Choosing moments to bound the energy of a 16-site piece of the square lattice in the Hubbard model

The sites, with one orbital each, lie on a square grid:

 1   2   3   4
         5   6   7   8   9
            10  11  12  13  14
                        15  16

The 20 nearest-neighbour bonds are 1–2–3–4, 5–6–7–8–9, 10–11–12–13–14, 15–16, 3–5, 4–6, 6–10, 7–11, 8–12, 9–13, 13–15 and 14–16. The Hamiltonian is H = −t Σ hᵢⱼ + Σ εᵢnᵢ + U Σ nᵢ↑nᵢ↓, where hᵢⱼ = Σσ (c†ᵢσ cⱼσ + h.c.) hops along a bond. Here t = 1 and U = 8, so energies are in units of t. The site energy εᵢ is −1 on site 1, and 0 elsewhere.

E₀ is the lowest energy of this finite lattice model with 10 electrons. Which of 10 families of constraints raise a lower bound on it most?

Bounds are rounded outwards (lower ones down, upper ones up). Unless stated otherwise, gaps and percentages come from the printed numbers.

The one-electron levels are −2.8087, −2.3781, −1.9479, −1.5716, −1.1310, −0.5628, −0.3406, 0 (twice), 0.1541, 0.4516, 0.8147, 1.2906, 1.8578, 2.3641 and 2.8076, so 10 free electrons close a shell below a gap of 0.5682, at a total of −19.67. With the interaction, the best determinant found, which breaks spin symmetry with |n↑ − n↓| up to 0.96, gives E₀ ≤ −11.273, and a matrix-product state of bond dimension 200 gives E₀ ≤ −13.914. Their difference, 2.641, serves as the correlation energy.

A ground state makes the matrix ⟨A†B⟩ positive semidefinite for A, B in any list of operators, and has ⟨A†(Σnᵢ − 10)⟩ = 0, so the least ⟨H⟩ under these conditions is a lower bound. The first list has 1, cᵢσ, nᵢ, nᵢ↑nᵢ↓, cᵢ↑cᵢ↓, the spins Sᵢ and their adjoints. Averaging over spin rotations and the four permutations of the sites that preserve H leaves 677 unknown moments, and the bound is −19.582. No state has the optimal moments found. They make site 1 empty, single and double with probabilities p₀ = 0.000, p₁ = 1.000 and p₂ = 0.000, for which Cauchy–Schwarz limits |⟨h₁₂⟩| to √(8p₁)(√p₀ + √p₂) = 0.00, yet they have 1.71.

At site 3 the equations of motion are
  [c₃↑, H] = −c₂↑ − c₄↑ − c₅↑ + 8n₃↓c₃↑,
  [n₃↓c₃↑, H] = 8n₃↓c₃↑ − (n₃↓c₂↑ − S⁻₃c₂↓ + c†₂↓c₃↑c₃↓) − (n₃↓c₄↑ − S⁻₃c₄↓ + c†₄↓c₃↑c₃↓) − (n₃↓c₅↑ − S⁻₃c₅↓ + c†₅↓c₃↑c₃↓).
They suggest some of these 10 candidates, each taken together with adjoints, spin-rotated images and i ↔ j:
- Hubbard operators: nᵢ↓cᵢ↑ on the 16 sites
- spin-flip hops: c†ᵢ↑cⱼ↓ on the 20 bonds
- triplet pairs: cᵢ↑cⱼ↑ on the 20 bonds
- spin-dressed electrons: Sᶻᵢcⱼ↑ + S⁻ᵢcⱼ↓ on the 20 bonds
- pair-dressed holes: c†ⱼ↓cᵢ↑cᵢ↓ on the 20 bonds
- electron triples: cᵢ↑cᵢ↓cⱼ↑ on the 20 bonds
- spin twists: Sᵢ×Sⱼ on the 20 bonds
- distant charge dressings: nᵢcₖ↑ on the 25 pairs i, k two bonds apart
- distant pair dressings: c†ₖ↓cᵢ↑cᵢ↓ on the 25 pairs i, k two bonds apart
- two-site density matrices: ρ ⪰ 0 on the 20 bonds

Each round tries every candidate left. The table gives the share of the remaining gap that it closes, and the best is kept. A row ends when its family is kept, and too large means over 3500 moments. Nothing tried in round 4 reaches 2%, so we stop there. Figures for sets whose bounds aren't printed use unrounded values.

candidate | round 1 | round 2 | round 3 | round 4
Hubbard operators | 65%
spin-flip hops | 3% | 0% | 1% | 1%
triplet pairs | 0% | 0% | 0% | 0%
spin-dressed electrons | 0% | 63%
pair-dressed holes | 40% | 7% | too large | too large
electron triples | 0% | 0% | <0.1% | 0%
spin twists | 0% | 0% | <0.1% | 0.1%
distant charge dressings | 0.2% | 8% | too large | too large
distant pair dressings | 11% | 4% | too large | too large
two-site density matrices | 24% | 16% | 4%

round | added | moments | largest block | seconds for the kept set | E₀ ≥ | gap/correlation energy
1 | Hubbard operators | 954 | 28 | 0.8 | −15.902 | 75%
2 | spin-dressed electrons | 2214 | 60 | 5.3 | −14.648 | 28%
3 | two-site density matrices | 2214 | 60 | 5.3 | −14.618 | 27%

The spin-dressed electrons work together with the Hubbard operators: they raise the bound by under 0.001 in round 1, but by 1.254 in round 2. Once the Hubbard operators are in, the gain from pair-dressed holes falls from 2.289 to 0.145. Leaving one family out of the final set multiplies its gap by 4.9 (Hubbard operators), 2.4 (spin-dressed electrons) and 1.04 (two-site density matrices).

Here are some uncertified moments of the optima found, beside the symmetry-averaged trial state's. Spin correlations are left out where the energy needn't fix them yet.

moment | round 1 | round 2 | round 3 | trial state
⟨n₁⟩ | 0.833 | 0.895 | 0.909 | 0.957
⟨n₂⟩ | 0.581 | 0.707 | 0.716 | 0.810
⟨n₃⟩ | 0.663 | 0.624 | 0.621 | 0.596
⟨n₄⟩ | 0.538 | 0.540 | 0.539 | 0.609
⟨n₆⟩ | 0.660 | 0.625 | 0.624 | 0.598
⟨n₇⟩ | 0.641 | 0.602 | 0.598 | 0.563
⟨n₈⟩ | 0.657 | 0.608 | 0.605 | 0.584
⟨n₁↑n₁↓⟩ | 0.006 | 0.016 | 0.017 | 0.023
⟨n₂↑n₂↓⟩ | 0.002 | 0.015 | 0.017 | 0.023
⟨n₃↑n₃↓⟩ | 0.009 | 0.020 | 0.021 | 0.020
⟨n₄↑n₄↓⟩ | 0.007 | 0.007 | 0.007 | 0.008
⟨n₆↑n₆↓⟩ | 0.012 | 0.023 | 0.023 | 0.025
⟨n₇↑n₇↓⟩ | 0.009 | 0.010 | 0.010 | 0.011
⟨n₈↑n₈↓⟩ | 0.008 | 0.015 | 0.015 | 0.017
⟨h₁₂⟩ | 1.128 | 0.869 | 0.857 | 0.885
⟨h₂₃⟩ | 0.744 | 0.839 | 0.845 | 0.735
⟨h₃₄⟩ | 0.858 | 0.800 | 0.799 | 0.783
⟨h₄₆⟩ | 0.728 | 0.754 | 0.757 | 0.745
⟨h₆₇⟩ | 0.644 | 0.642 | 0.638 | 0.607
⟨h₆,₁₀⟩ | 0.802 | 0.715 | 0.715 | 0.661
⟨h₇₈⟩ | 0.885 | 0.669 | 0.668 | 0.497
⟨S₁·S₂⟩ | – | −0.352 | −0.393 | −0.527
⟨S₂·S₃⟩ | – | −0.109 | −0.104 | −0.073
⟨S₃·S₄⟩ | – | −0.111 | −0.112 | −0.102
⟨S₄·S₆⟩ | – | −0.096 | −0.098 | −0.090
⟨S₆·S₇⟩ | – | −0.069 | −0.068 | −0.052
⟨S₆·S₁₀⟩ | – | −0.097 | −0.096 | −0.071

With the multipliers checked in interval arithmetic, the families kept give −14.618 ≤ E₀ ≤ −13.914. For other values of U, here is the bracket with the first list and Hubbard operators, and the share of it that one more family closes. Families that would need 1800 moments or more in the original model are left out.

U | −8 | −2 | 1 | 2 | 4 | 16
E₀ ≤ | −46.764 | −24.069 | −18.145 | −16.982 | −15.430 | −12.840
E₀ ≥ | −47.995 | −24.593 | −18.322 | −17.520 | −16.656 | −15.338
spin-flip hops | 0.1% | 0% | 0% | 0% | 0% | 0%
triplet pairs | 0% | 0% | 0% | 0% | 0% | 0%
electron triples | 0% | 0% | 0% | 0% | 0% | 0%
spin twists | 0% | 0% | 0% | 0% | 0% | 0%
two-site density matrices | 6% | 3% | 5% | 11% | 15% | 16%